Closed-form bounds for a 16-site piece of the square lattice in the Hubbard model

The sites, with one orbital each, lie on a square grid:

 1   2       3   4   5
 6   7   8   9  10  11
12  13          14  15  16

The 20 nearest-neighbour bonds are 1–2, 3–4–5, 6–7–8–9–10–11, 12–13, 14–15–16, 1–6, 2–7, 3–9, 4–10, 5–11, 6–12, 7–13, 10–14 and 11–15. The Hamiltonian is H = −t Σ hᵢⱼ + U Σ nᵢ↑nᵢ↓, where hᵢⱼ = Σσ (c†ᵢσ cⱼσ + h.c.) hops along a bond. Here t = 1 and U = 4, so energies are in units of t.

We bracket E₀, the lowest energy of this finite lattice model with 16 electrons, from the bond graph and its spectrum. Working figures are rounded, while bounds come from interval arithmetic.

Bounds are rounded outwards (lower ones down, upper ones up), and working figures to the nearest. Gaps and percentages come from the printed bounds, and a percentage after “at least” is rounded down.

The graph is bipartite, with the eight sites 1, 4, 7, 9, 11, 12, 14 and 16 on one sublattice and eight on the other, so by Lieb's theorem the ground state has spin 0. Its adjacency matrix A has no zero eigenvalues, and the eigenvalues are ±x, where y = x² solves y⁸ − 20y⁷ + 145y⁶ − 476y⁵ + 760y⁴ − 597y³ + 217y² − 31y + 1 = 0. So x = 2.7604, 2.5242, 1.6864, 1.1839, 1, 0.6880, 0.4951 and 0.2110. Dropping the repulsion gives E₀ ≥ −2Σx ≥ −21.099.

Langer and Mattis's bound splits H − 16 by spin, into two copies of Tσ + Σsᵢ(nᵢσ − ½), where Tσ is one spin's hopping and sᵢ = 2nᵢ,−σ − 1 = ±1 is conserved. With s the diagonal matrix of those signs, each is at least −½tr√(A² + 1 − (As + sA)). Changing sign on one sublattice reverses only the last term, so by concavity it can be dropped:
E₀ ≥ 16 − tr√(A² + 1) ≈ 16 − 2(2.9360 + 2.7151 + 1.9606 + 1.5497 + 1.4142 + 1.2138 + 1.1159 + 1.0220) = −11.8546, and the certified bound is E₀ ≥ −11.855.

Counting closed walks avoids the eigenvalues. From tr A² = 40, Jensen's inequality gives E₀ ≥ 16 − 16√(5/2 + 1) ≥ −13.934. The graph has 20 bonds, 35 two-bond paths, 58 three-bond paths, 13 three-armed stars, five 4-cycles, 18 tailed 4-cycles and three 6-cycles, so tr A⁴ = 2×20 + 4×35 + 8×5 = 220 and tr A⁶ = 2×20 + 12×35 + 6×58 + 12×13 + 48×5 + 12×18 + 12×3 = 1456. The Gauss rule with these moments of y = x² has nodes at the roots of 40y² − 302y + 205, 0.7541 and 6.7959, with weights 11.3765 and 4.6235. It can only overestimate √(y + 1), whose fourth derivative is negative, so E₀ ≥ −11.977, which recovers 94% of the 2.079 that Jensen lost.

For upper bounds, let the two spins fill the negative levels of −A with opposite staggered potentials ±Δ. At Δ = 1.5, with ω = √(x² + Δ²), each eigenvalue ±x contributes −x²/ω to the hopping energy and Δ/ω to the total staggered moment.

x | eigenvalues | ω | x²/ω | Δ/ω
2.7604 | 2 | 3.1416 | 2.4255 | 0.4775
2.5242 | 2 | 2.9363 | 2.1699 | 0.5108
1.6864 | 2 | 2.2570 | 1.2601 | 0.6646
1.1839 | 2 | 1.9109 | 0.7335 | 0.7850
1.0000 | 2 | 1.8028 | 0.5547 | 0.8320
0.6880 | 2 | 1.6503 | 0.2868 | 0.9089
0.4951 | 2 | 1.5796 | 0.1552 | 0.9496
0.2110 | 2 | 1.5148 | 0.0294 | 0.9902

The hopping energy is −15.2302, and the moment per site is m = 0.76483. Each site's double occupancy is (1 − mᵢ²)/4, and uneven moments only lower the total, so this spin-density wave's repulsion is at most 16(1 − m²) ≈ 6.6406, and E₀ ≤ −8.589. A self-consistent unrestricted determinant reaches −8.633, with |n↑ − n↓| = 0.88 (16), 0.81 (2, 3, 13, 14), 0.80 (1, 5, 12), 0.78 (8), 0.75 (6, 11), 0.74 (4), 0.71 (9), 0.70 (15), 0.69 (10) and 0.67 (7) on the sites in brackets.

The free determinant Φ can also be mixed with Σ(nᵢ↑ − ½)(nᵢ↓ − ½)Φ. Φ's bond orders pᵢⱼ = (sign A)ᵢⱼ are 0.562 (1–2), 0.677 (1–6), 0.592 (2–7), 0.688 (3–4), 0.467 (3–9), 0.502 (4–5), 0.266 (4–10), 0.717 (5–11), 0.039 (6–7), 0.526 (7–8), 0.683 (8–9), 0.373 (9–10), 0.324 (10–11), 0.706 (10–14), 0.360 (11–15), 0.405 (14–15) and 0.831 (15–16) up to symmetry. Before rounding, they have Σp⁴ = 2.7725 over all pairs and Σp³ = 3.9202 over bonds. By Wick's theorem the new state has norm² v = (16 + 2×2.7725)/16 = 1.3466, and lies (21.0980 + 2×3.9202)/(4v) = 5.3725 above Φ. This two-state mixture has about −5.0980 + 2.68625 − √(2.68625² + 16v), and gives E₀ ≤ −7.774.

A product of singlets puts the two-electron ground state on 1–2, 3–4, 5–11, 6–12, 7–13, 8–9, 10–14 and 15–16 (2 − √8 = −0.8284 each). The other 12 bonds average to zero, so E₀ ≤ −6.627.

With the unrestricted determinant, −11.855 ≤ E₀ ≤ −8.633, a gap of 37% of that state's binding energy from separate sites. A matrix-product state of bond dimension 200 reaches −10.050, so at least 43% of that gap is on the upper side. The ground state is also a trial state at any other U′, with energy E₀ + (U′ − 4)D, where D = Σ⟨nᵢ↑nᵢ↓⟩. Langer and Mattis's bound is −16.421 at U′ = 1.5 and −7.068 at U′ = 9.5, so (−7.068 + 10.050)/5.5 ≤ D ≤ (−10.050 + 16.421)/2.5. The mean double occupancy D/16 therefore lies between 0.033 and 0.160.